Four electrons in a tilted box, in one dimension

Four electrons (ħ = m = 1) move in the continuum between hard walls at x = ±3, in the potential v(x) = 0.2x. They have the softened Coulomb repulsion w(r) = 2/√(r² + 0.25). E is the lowest singlet, and E′ the lowest triplet.

Bounds, including those on w, one-electron levels and Onsager's cost, are rounded outwards (lower ones down, upper ones up). Gaps and the percentage recovered come from the printed numbers.

The lowest one-electron levels are:
orbital | free wavenumber | energy to first order in v | certified at least
1 | (1/6)π | 0.137 + 0 | 0.036
2 | (1/3)π | 0.548 + 0 | 0.570
3 | (1/2)π | 1.234 + 0 | 1.253
4 | (2/3)π | 2.193 + 0 | 2.205
5 | (5/6)π | 3.427 + 0 | 3.435
Dropping w gives E ≥ 2 × 0.036 + 2 × 0.570 = 1.212, and w ≥ w(6) ≥ 0.332 for each of six pairs raises that to 3.204.

Onsager: w is positive definite, so the four electrons with countercharges 1, 0.9, 1 and 0.8 at −2, −1, 0.75 and 2 have energy ≥ 0, self-terms included. In place of their repulsion, v gains w(|x + 2|) + 0.9w(|x + 1|) + w(|x − 0.75|) + 0.8w(|x − 2|), at a cost of ½(4 + 1² + 0.9² + 1² + 0.8²)w(0) + 0.9w(1) + 0.8w(1.25) + 0.9w(1.75) + w(2.75) + 0.72w(3) + 0.8w(4) ≤ 20.274. The new levels give E ≥ 2 × 6.282 + 2 × 6.621 − 20.274 = 5.532, recovering 54% of w's effect (about 8.04).

A preliminary trial state gives E ≤ 9.27. Bazley's inequality w ≥ P[P(w + c)⁻¹P]⁻¹P − c holds for any projection P and shift c > 0. If P keeps the orbital products with energy under the cutoff 9.27 + 6c, all others stay at or above 9.27, and a finite matrix gives the bound. Projected singly, the pairs in the orbitals (1,1,2,2), even or odd under exchange, would trade means for harmonic means:
pair | number | ⟨w⟩ | 1/⟨1/(w + 0.5)⟩ − 0.5
(1,1) even | 1 | 2.187 | 1.780
(1,2) odd | 3 | 1.559 − 0.513 ≈ 1.046 | 0.931
(1,2) even | 1 | 1.559 + 0.513 ≈ 2.072 | 1.604
(2,2) even | 1 | 1.811 | 1.293
First order is about 1.212 + 2.187 + 3 × 1.046 + 2.072 + 1.811 ≈ 10.420. The cutoff 12.27 keeps 135 singlets and gives 9.234. The best trial state's main configurations in the first eight orbitals have these uncertified weights.
orbitals | energy | in that matrix's lowest state | in the best trial state
(1,1,2,2) | 2 × 0.036 + 2 × 0.570 = 1.212 | 0.5805 | 0.5780
(1,1,2,3) | 2 × 0.036 + 0.570 + 1.253 = 1.895 | 0.1396 | 0.1405
(1,2,2,3) | 0.036 + 2 × 0.570 + 1.253 = 2.429 | 0.0901 | 0.0881
(1,1,2,4) | 2 × 0.036 + 0.570 + 2.205 = 2.847 | 0.0846 | 0.0842
(1,1,3,3) | 2 × 0.036 + 2 × 1.253 = 2.578 | 0.0110 | 0.0112
(1,2,3,4) | 0.036 + 0.570 + 1.253 + 2.205 = 4.064 | 0.0106 | 0.0107
(1,2,2,5) | 0.036 + 2 × 0.570 + 3.435 = 4.611 | 0.0104 | 0.0103
all others | – | 0.0732 | 0.0770

Rayleigh–Ritz gives upper bounds, and gaps are relative to w's effect, 8.04.
c | cutoff | states | lower | upper | gap | time
0.5 | 12.27 | 135 | 9.234 | 9.254 | 0.25% | 60 ms
1.5 | 18.27 | 326 | 9.2447 | 9.2492 | 0.056% | 0.11 s
3 | 27.27 | 786 | 9.24754 | 9.24849 | 0.012% | 0.35 s
At the fixed cutoff 18.27, c = 0.075 gives 9.2417, c = 0.75 gives 9.2436, c = 1.5 gives 9.2447 and c = 1.65 gives only the omitted states' 18.27 − 6 × 1.65 = 8.37. Altogether 9.24754 ≤ E ≤ 9.24849.

The same method encloses the other states.
state | bound without w | main orbitals and weight | lower | upper | minus E
lowest triplet | 1.895 | (1,1,2,3), 67% | 9.6205 | 9.6216 | [0.37201, 0.37406]
lowest quintet | 4.064 | (1,2,3,4), 91% | 10.711117 | 10.711177 | [1.462627, 1.463637]
The ratio of the quintet's excitation energy to the triplet's lies in [3.910, 3.935].

Other repulsions give:
w | E | E′ − E
0.2/√(r² + 0.25) | [2.11455, 2.11468] | [0.62755, 0.62779]
0.5/√(r² + 0.25) | [3.40894, 3.40937] | [0.56311, 0.56395]
1/√(r² + 0.25) | [5.45042, 5.45122] | [0.48278, 0.48618]
3/√(r² + 0.25) | [12.7893, 12.7909] | [0.2888, 0.2935]